Cutting the dianion of dibenz[a,c]anthracene into fragments: lower bounds in the Hubbard model

The neutral parent is C₂₂H₁₄, with the SMILES c1ccc2cc3c4ccccc4c4ccccc4c3cc2c1. Its 22 carbons, numbered in that order, have one π orbital each, and the 26 bonds are 1–2–…–22, 1–22, 4–21, 6–19, 7–12 and 13–18. The Hamiltonian is H = −t Σ hᵢⱼ + U Σ nᵢ↑nᵢ↓, where hᵢⱼ = Σσ (c†ᵢσ cⱼσ + h.c.) hops along a bond. Here t = 1 and U = 8, so energies are in units of t.

We bound E₀, the lowest energy of this finite lattice model with 24 π electrons, using interacting pieces of at most six atoms.

Bounds are rounded outwards (lower ones down, upper ones up). Gaps and percentages come from the printed numbers.

From above, the best determinant found, with Sᶻ = 1, gives 7.642 and a matrix-product state of bond dimension 300 gives E₀ ≤ 4.339, with a hopping energy of −17.9. For a lower bound, put xᵢ = nᵢ − 1 and qᵢ = xᵢ²/2. Since Σxᵢ = 2, the on-site terms equal 8Σqᵢ + 8, and any multiple μ(Σxᵢ − 2) can be subtracted. If H is cut into pieces, E₀ is at least the sum of their lowest eigenvalues, each taken over all electron numbers N and spins S (Anderson's bound).

Start with the bonds. Each term is shared equally among those of the 26 pieces that contain it. Here μ = 3.6, which leaves a constant of 15.2. Like pieces share a row.

piece | how many | N, S | energy ≥
−h₁₂ + 4(q₁ + q₂) − 1.8(x₁ + x₂) | 9 | 2, 0 | −0.829
−h₃₄ + 4q₃ + (8/3)q₄ − 1.8x₃ − 1.2x₄ | 10 | 2, 0 | −0.953
−h₄,₂₁ + (8/3)(q₄ + q₂₁) − 1.2(x₄ + x₂₁) | 7 | 2, 0 | −1.071

So E₀ ≥ 15.2 − 9×0.829 − 10×0.953 − 7×1.071 = −9.288. The pieces' ground states disagree: ⟨q₃⟩ is 0.073 in {2, 3} but 0.094 in {3, 4} (the symmetry-averaged trial state has 0.070). Moving a little of a term to the piece where it contributes the higher energy raises the sum.

The next table tunes the shares, then adds a free-electron piece that spans the whole graph (its minimum is −Σ|one-electron levels|), and then lets overlapping pieces trade terms Sᵢ·Sⱼ, xᵢxⱼ and longer hops that cancel in the sum. Each entry has its own tuned μ.

pieces | how many | atoms in each | equal | tuned | free piece | trades | gap/hopping energy | seconds
bonds | 26 | 2 | −9.17 | −9.03 | −6.47 | −6.47 | 60% | 3.6
stars (an atom and its neighbours) | 22 | 3–4 | −0.55 | 0.82 | 0.82 | 0.85 | 19% | 5.7
connected triples | 38 | 3 | −2.18 | −1.23 | −1.23 | −0.95 | 30% | 11
hexagons | 5 | 6 | 1.61 | 1.75 | 1.75 | 1.76 | 14% | 15
connected sets of four | 65 | 4 | −1.57 | 1.35 | 1.35 | 1.49 | 16% | 65
bonds with all their neighbours | 26 | 4–6 | 0.00 | 1.92 | 1.92 | 2.16 | 12% | 80

For the bonds with all their neighbours, the three steps remove 44%, 0% and 6% of the equal shares' gap.

Here is a whole certificate on the hexagons, with the shares from the column “tuned” rounded. Here μ = 2.6, which leaves a constant of 13.2. Copies are images under the twofold symmetry of H. A piece's slack is its mean in the symmetry-averaged trial state less its bound.

piece | copies | N, S | energy ≥ | slack
−(h₁₂ + h₁,₂₂ + h₂₃ + h₃₄ + h₂₁,₂₂) − 0.6h₄,₂₁ + 8(q₁ + q₂ + q₃ + q₂₂) + 4.2(q₄ + q₂₁) − 2.6(x₁ + x₂ + x₃ + x₂₂) − 1.4(x₄ + x₂₁) | 1 | 7, 1/2 | −2.214 | 0.254
−(h₄₅ + h₅₆ + h₁₉,₂₀ + h₂₀,₂₁) − 0.4(h₄,₂₁ + h₆,₁₉) + 3.8(q₄ + q₂₁) + 8(q₅ + q₂₀) + 3.7(q₆ + q₁₉) − 1.2(x₄ + x₂₁) − 2.6(x₅ + x₂₀) − 0.8(x₆ + x₁₉) | 1 | 6, 0 | −2.198 | 0.649
−(h₆₇ + h₁₂,₁₃ + h₁₈,₁₉) − 0.6(h₆,₁₉ + h₇,₁₂ + h₁₃,₁₈) + 4.3(q₆ + q₁₉) + 4.6(q₇ + q₁₈) + 4.4(q₁₂ + q₁₃) − 1.8(x₆ + x₁₉) − 1.4(x₇ + x₁₂ + x₁₃ + x₁₈) | 1 | 7, 1/2 | −2.628 | 1.038
−(h₇₈ + h₈₉ + h₉,₁₀ + h₁₀,₁₁ + h₁₁,₁₂) − 0.4h₇,₁₂ + 3.4q₇ + 8(q₈ + q₉ + q₁₀ + q₁₁) + 3.6q₁₂ − 1.2(x₇ + x₁₂) − 2.6(x₈ + x₉ + x₁₀ + x₁₁) | 2 | 7, 1/2 | −2.224 | 0.343

So E₀ ≥ 13.2 − 2.214 − 2.198 − 2.628 − 2×2.224 = 1.712. The slacks of all copies add up to 2.627, which is this certificate's gap, and 40% of that lies in the piece on {6, 7, 12, 13, 18, 19}. The best entry in the table of all the cuts gives 2.16 ≤ E₀ ≤ 4.339.